22 + 4 unequal charges on the sphere S² with the Yukawa repulsion exp(−2r)/r

26 classical particles lie on the unit sphere in ℝ³: 22 of kind A with charge q = 1 and 4 of kind B with charge q = 10. A pair at chord distance r has the energy qq′ times exp(−2r)/r. Enclose the lowest total energy E₀.

Bounds are rounded outwards (lower ones down, upper ones up). Unless stated otherwise, gaps come from the printed bounds, and shares of the gap are rounded so that they add up.

Write exp(−2r)/r as f(t), with t = x·y = 1 − r²/2. The zonal polynomials of S² are P₁ = t, P₂ = (3t² − 1)/2, P₃ = (5t³ − 3t)/2, P₄ = (35t⁴ − 30t² + 3)/8, … By the addition theorem, Σ_ij z_i z_j P_k(t_ij) ≥ 0 for any weights z.

First take z = q. Then any h = Σ c_k P_k ≤ f with c₁, c₂, … ≥ 0 gives E₀ ≥ [3844c₀ − 422h(1)]/2, as Σq = 62 and Σq² = 422. That is the Delsarte–Yudin problem for M = 1922/211 ≈ 9.109 equal particles. If their low multipoles vanished, a particle's partners would have Σ t^j = M⟨t^j⟩ − 1, with the uniform average ⟨t^j⟩, that is −1, 2.0363, −1, 0.8218, −1, … The best h of degree m touches f at the nodes t of their Gauss or Radau rule, with weights w, and proves 211 Σ w f. The table uses the unrounded t and w.
m | t (w) | f(t) | lower bound
1 | −0.123 (8.11) | 0.03329 | 56.9
2 | −1 (1.9), 0.146 (6.2) | 0.009158, 0.05603 | 77.0
3 | −0.687 (3.46), 0.295 (4.65) | 0.01382, 0.07841 | 87.0
4 | −1 (0.1), −0.670 (3.4), 0.298 (4.61) | 0.009158, 0.01414, 0.07898 | 87.1

A single h touches f at the same t for all pairs, whatever their charges. Instead give pairs of the kinds a and b their own h_ab = c_ab + Σ G_k[a, b] P_k ≤ f. If the matrices G_k are positive semidefinite, each multipole term T_k = ½ Σ_ij q_i q_j G_k[a_i, a_j] P_k(t_ij) is nonnegative, and E is a constant plus Σ_pairs qq′(f − h_ab) + Σ T_k. A certificate of degree 4, checked in interval arithmetic, is
h_AA = 0.11165 + 0.2557 P₁ + 0.2497 P₂ + 0.1927 P₃ + 0.0962 P₄
h_AB = 0.09574 + 0.1675 P₁ + 0.1253 P₂ + 0.06 P₃ + 0.0156 P₄
h_BB = 0.07215 + 0.1098 P₁ + 0.0629 P₂ + 0.0187 P₃ + 0.0026 P₄
The G_k pass an exact positivity test, with determinants 2.0×10⁻⁵, 6.0×10⁻⁶, 3.5×10⁻⁶, 6.8×10⁻⁶. The constant is qq′c_ab for each pair, less ½q² Σ_k G_k[a, a] for each particle:
E₀ ≥ 231 × 0.11165 + 880 × 0.09574 + 600 × 0.07215 − 11 × 0.7943 − 200 × 0.194 = 105.79505.

Semidefinite programs give the best certificates. The middle columns are the dual optimum's nearest shell with at least 0.05 partners, as t (partners), and are uncertified.
degree | A around A | A around B | B around B | lower bound | seconds
1 | 0.062 (21) | −0.083 (22) | −0.245 (3) | 58.5 | 0.05
2 | 0.404 (17.53) | 0.2 (15.28) | −0.054 (2.67) | 81.9 | 0.07
4 | 0.726 (9.15) | 0.397 (10.66) | 0.042 (2.16) | 105.9 | 0.1
6 | 0.805 (5.25) | 0.483 (10.47) | 0.023 (1.37) | 112.97 | 0.1
9 | 0.847 (3.19) | 0.538 (9.77) | −0.333 (3) | 116.176 | 0.3
15 | 0.844 (3.2) | 0.55 (9.15) | −0.333 (3) | 116.321 | 0.6
24 | 0.844 (3.2) | 0.55 (9.15) | −0.333 (3) | 116.322 | 1.2

The best of 800 numerical descents (point group C3v) has its nearest pairs in these ranges (up to four in a row).
pairs | t (partners) | energy of all such pairs
A around A | 0.87 to 0.79 (3.27), 0.62 (0.27), 0.54 to 0.45 (1.91), 0.39 to 0.34 (1.64) | 29.346
A around B | 0.59 to 0.52 (8.25), 0.4 (0.75), 0.16 to 0.13 (4.5), −0.11 (0.75) | 73.120
B around B | −0.26 (1.5), −0.4 (1.5) | 14.223
So 116.322 ≤ E₀ ≤ 116.689. Relative to the upper bound, the gap is 25% with a single h of degree 4, and with matrices 50% at degree 1, 30% at 2, 9.2% at 4, 3.2% at 6, 0.44% at 9, 0.32% at 15 and 0.31% at 24.

From unrounded values, the last gap comes from f − h on AB pairs (23%), f − h on AA pairs (16%), T₉ (14%), T₁₀ (14%) and other terms, each no larger (33% in all). In the degree-24 certificate, the top eigenvectors of G₁, G₂, …, times the charges, weight a B 5.65, 4.18, 2.55, 0.98, −0.3, −1.14, −1.43, −1.12 times as much as an A, against the charge ratio 10.